A two-dimensional donor in a disc with a magnetic field and a Neumann wall: local-energy bounds

In effective atomic units, H = ½(−i∇ + A)² − 1/r acts in the 2D continuum region r < 4, with ∂ψ/∂r = 0 at r = 4. The vector potential A_φ = 0.125r describes a uniform field B = 0.25. States go as e^(imφ). Bound E, the lowest level with m = −3, from both sides. Levels are counted within that sector.

Bounds are rounded outwards (lower ones down, upper ones up). Gaps come from the printed numbers.

Here ½(m/r + A_φ)² = 4.5/r² − 0.375 + 0.0078125r².

Put r = 4x and write the radial function as r³ f(x). On 0 < x < 1,
  Hf = [−x f″ − 7f′ − (8 + 12x − 4x³)f]/(32x).
The boundary condition is f′(1) = −3f(1). If f > 0 inside, E lies between the extremes of the local energy e = Hf/f (Barta). For e to stay finite, f needs f′(0) = −(8/7)f(0) (the cusp).

For f = a₀ + a₁x + a₂x² that means 8a₀ + 7a₁ = 0 and 3a₀ + 4a₁ + 5a₂ = 0, so f = 35 − 40x + 11x². Then e = (−69 + 98x + 2x² − 40x³ + 11x⁴)/(280 − 320x + 88x²), which is least at x = 0 and greatest at x = 1, so −69/280 ≤ E ≤ 1/24.

Degree 4 allows:
  f = 133 − 152x − 13x² + 76x³ − 26x⁴,
  f′ = −152 − 26x + 228x² − 104x³,
  f″ = −26 + 456x − 312x²,
  32x·Hf = −172x − 124x² + 1120x³ − 1312x⁴ + 260x⁵ + 304x⁶ − 104x⁷,
  e = (−43 − 31x + 280x² − 328x³ + 65x⁴ + 76x⁵ − 26x⁶)/(1064 − 1216x − 104x² + 608x³ − 208x⁴).
Expand both polynomials in x^j(1 − x)^(6 − j):
j | numerator | denominator | ratio
0 | −43 | 1064 | −0.0404
1 | −289 | 5168 | −0.0559
2 | −520 | 9776 | −0.0532
3 | −378 | 9312 | −0.0406
4 | −194 | 4792 | −0.0405
5 | −71 | 1296 | −0.0548
6 | −7 | 144 | −0.0486
The denominators are positive, so f has no other zero and e is a weighted mean of the ratios. Rows 1 and 0, rounded outwards, prove −0.0560 ≤ E ≤ −0.0404. Subdivision sharpens that to −0.0501 ≤ E ≤ −0.0404, with e least near x = 0.29.

Degree 8 does better:
  f = 413 − 472x − 34x² + 193x³ + 12x⁴ − 75x⁵ + 8x⁶ + 16x⁷ − 5x⁸,
  f′ = −472 − 68x + 579x² + 48x³ − 375x⁴ + 48x⁵ + 112x⁶ − 40x⁷,
  f″ = −68 + 1158x + 144x² − 1500x³ + 240x⁴ + 672x⁵ − 280x⁶,
  32x·Hf = −636x + 725x² + 36x³ − 175x⁴ − 256x⁵ + 152x⁶ + 384x⁷ − 452x⁸ + 92x⁹ + 64x¹⁰ − 20x¹¹,
  e = (−636 + 725x + 36x² − 175x³ − 256x⁴ + 152x⁵ + 384x⁶ − 452x⁷ + 92x⁸ + 64x⁹ − 20x¹⁰)/(13216 − 15104x − 1088x² + 6176x³ + 384x⁴ − 2400x⁵ + 256x⁶ + 512x⁷ − 160x⁸).
Expand both polynomials in x^j(1 − x)^(10 − j):
j | numerator | denominator | ratio
0 | −636 | 13216 | −0.048123
1 | −5635 | 117056 | −0.048139
2 | −22059 | 457696 | −0.048196
3 | −50107 | 1039648 | −0.048196
4 | −73133 | 1519776 | −0.048121
5 | −71965 | 1496000 | −0.048105
6 | −48511 | 1006272 | −0.048209
7 | −22045 | 457632 | −0.048172
8 | −6467 | 134880 | −0.047946
9 | −1120 | 23296 | −0.048077
10 | −86 | 1792 | −0.047991
Rows 6 and 8 prove −0.048209 ≤ E ≤ −0.047946. Subdivision sharpens that to −0.048166 ≤ E ≤ −0.047991, with e least near x = 0.27.

The next level in the sector is Δ ≈ 1.29 higher. Polynomials fitted to flatten e about a numerical solution's energy, checked exactly, give:
degree | lower | upper | gap/Δ | seconds
4 | −0.0522 | −0.0431 | 0.0071 | 0.02
6 | −0.04824 | −0.04790 | 2.6e-4 | 0.009
8 | −0.0480707 | −0.0480608 | 7.7e-6 | 0.01
10 | −0.04806598 | −0.04806579 | 1.5e-7 | 0.02

At E ≈ −0.04807 the eigenfunction's series begins 1 − 1.14x − 0.0824x² + 0.467x³ + 0.0281x⁴ − 0.176x⁵, and f/413 begins 1 − 1.14x − 0.0823x² + 0.467x³ + 0.0291x⁴ − 0.182x⁵. The printed f of degree 8 has ⟨r⟩ ≈ 3.273, against 3.273 for the eigenfunction (both uncertified). Its bounds are 1.4e-4 Δ apart, while its mean energy is only 1.1e-9 Δ above E (from unrounded values).

Local-energy bounds on the same level as the outer wall moves:
outer wall's r | lower | upper
2.8 | 0.3503 | 0.3504
3.6 | 0.0309 | 0.0310
4 | −0.0481 | −0.0480
5.2 | −0.1455 | −0.1454
The level crosses zero between r = 3.6 and 4.